Does a stack of two dielectric layers reflect at every angle up to 90°?

An infinite stack of period 1 has thicknesses d = 0.5 and 0.5 and permittivities ε = 20 and 8. Let ν be the period over the vacuum wavelength, and λ = (2πν)². Light that has angle θ in vacuum obeys −(p u′)′ = λ w u, with p = 1 and w = ε − sin²θ for TE waves, or p = 1/ε and w = 1 − sin²θ/ε for TM waves. The first gap runs from ν₁ to ν₂. Is any frequency in it for both polarizations and all θ ≤ 90°?

Bounds are rounded outwards (lower ones down, upper ones up). Percentages come from the printed numbers.

As θ grows w falls, so by min–max every edge rises, and only ν₂ at 0° and ν₁ at 90° matter. At 0° the two polarizations have the same bands, so start there with TE. The edges are the two lowest antiperiodic eigenvalues λⱼ = 1/xⱼ, and by Hadamard's theorem the period's transfer matrix has (2 + tr T)/4 = Π(1 − λxⱼ). A layer with r = d/p, m = wd and φ² = λrm multiplies (u, pu′) by [[cos φ, r sin φ/φ], [−λm sin φ/φ, cos φ]]. The running product T is a power series with exact rational coefficients, shown here cut short and rounded:

through layer | r | m | T₁₁ | T₁₂ | T₂₁ | T₂₂
1 | 0.5 | 10 | 1 − 2.5λ + 1.0417λ² | 0.5 − 0.41667λ | −10λ + 8.3333λ² | 1 − 2.5λ + 1.0417λ²
2 | 0.5 | 4 | 1 − 8.5λ + 9.5417λ² | 1 − 2.3333λ | −14λ + 29.667λ² | 1 − 5.5λ + 6.0417λ²

The full, unrounded product has
(2 + tr T)/4 ≈ 1 − 3.5 λ + 3.895833 λ² − 1.730556 λ³ + 0.4117684 λ⁴ − 0.06096258 λ⁵ + …

The xⱼ are the Green's operator's eigenvalues, all positive, and Newton's identities give its traces sₙ = Σ xⱼⁿ:
s₁ = Σr Σm/4 = 1×14/4 = 3.5
s₂ ≈ 3.5 s₁ − 3.895833 × 2 ≈ 4.458334
s₃ ≈ 3.5 s₂ − 3.895833 s₁ + 1.730556 × 3 ≈ 7.160422
s₄ ≈ 3.5 s₃ − 3.895833 s₂ + 1.730556 s₁ − 0.4117684 × 4 ≈ 12.10242
s₅ ≈ 3.5 s₄ − 3.895833 s₃ + 1.730556 s₂ − 0.4117684 s₁ + 0.06096258 × 5 ≈ 21.04168

Since x₁ ≤ s₁, ν₁ ≥ 0.0850 (Lyapunov, Krein). The ratio sₙ/sₙ₋₁ bounds x₁ from below, being a weighted mean of the xⱼ. Likewise the roots of (s₃ − xs₂)(s₅ − xs₄) = (s₄ − xs₃)² are Ritz values, and bound x₁ and x₂ from below. From these s₂ to s₅, x² − 2.66385x + 1.56378 ≈ 0, so x₁ ≥ 1.7904 and x₂ ≥ 0.873. Each leaves less of s₅ for the other: x₁⁵ + x₂⁵ ≤ s₅, with x₂ ≤ x₁, gives x₁ ≤ 1.8302 and x₂ ≤ 1.22. The exact traces confirm all four. Without rounding, in terms of ν = 1/(2π√x), and ending at other traces, against a true gap of about 0.0370849 (uncertified, from the roots of 2 + tr T):

last trace | ν₁ | ν₂ | share of the gap proved
1 | ≥ 0.0850 | ≥ 0.120 | none
2 | [0.109, 0.142] | ≥ 0.130 | none
3 | [0.114, 0.126] | ≥ 0.132 | 16.2%
4 | [0.1165, 0.1218] | [0.135, 0.290] | 35.6%
5 | [0.1176, 0.1190] | [0.144, 0.171] | 67.4%
6 | [0.11804, 0.11819] | [0.1525, 0.1572] | 92.5%
7 | [0.118096, 0.118109] | [0.15475, 0.15546] | 98.8%
8 | [0.1181007, 0.1181018] | [0.15512, 0.15523] | 99.8%
9 | [0.1181011, 0.1181013] | [0.155177, 0.155192] | 99.98%

For TM at 90°:

through layer | r | m | T₁₁ | T₁₂ | T₂₁ | T₂₂
1 | 10 | 0.475 | 1 − 2.375λ + 0.94010λ² | 10 − 7.9167λ | −0.475λ + 0.37604λ² | 1 − 2.375λ + 0.94010λ²
2 | 4 | 0.4375 | 1 − 5.15λ + 5.2042λ² | 14 − 27.333λ | −0.9125λ + 1.9583λ² | 1 − 7.625λ + 7.8854λ²

The full, unrounded product has
(2 + tr T)/4 ≈ 1 − 3.19375 λ + 3.27240 λ² − 1.33819 λ³ + 0.293122 λ⁴ − 0.0399502 λ⁵ + …

s₁ = Σr Σm/4 = 14×0.9125/4 = 3.19375
s₂ ≈ 3.19375 s₁ − 3.27240 × 2 ≈ 3.65524
s₃ ≈ 3.19375 s₂ − 3.27240 s₁ + 1.33819 × 3 ≈ 5.23727
s₄ ≈ 3.19375 s₃ − 3.27240 s₂ + 1.33819 s₁ − 0.293122 × 4 ≈ 7.86648
s₅ ≈ 3.19375 s₄ − 3.27240 s₃ + 1.33819 s₂ − 0.293122 s₁ + 0.0399502 × 5 ≈ 12.1401

From these s₂ to s₅, x² − 2.3973x + 1.2827 ≈ 0, so x₁ ≥ 1.5911 and x₂ ≥ 0.806. Then x₁ ≤ 1.6383 and x₂ ≤ 1.15. The exact traces confirm all four. Without rounding, in terms of ν = 1/(2π√x), and ending at other traces, against a true gap of about 0.034826:

last trace | ν₁ | ν₂ | share of the gap proved
1 | ≥ 0.0890 | ≥ 0.125 | none
2 | [0.115, 0.149] | ≥ 0.136 | none
3 | [0.120, 0.133] | ≥ 0.138 | 14.4%
4 | [0.1229, 0.1293] | [0.141, 0.313] | 33.6%
5 | [0.1243, 0.1262] | [0.148, 0.178] | 62.6%
6 | [0.12493, 0.12515] | [0.1570, 0.1621] | 91.5%
7 | [0.125008, 0.125028] | [0.15939, 0.16014] | 98.7%
8 | [0.1250154, 0.1250171] | [0.15977, 0.15989] | 99.8%
9 | [0.1250160, 0.1250163] | [0.159832, 0.159848] | 99.97%

So ν₁ at 90° lies in [0.1250160, 0.1250163] for TM, and nine traces likewise put it in [0.12151, 0.12152] for TE, against [0.155177, 0.155192] for ν₂ at 0°. Hence 0.1250163 < ν < 0.155177 is in the gap throughout, which is 81% of the gap proved at 0°.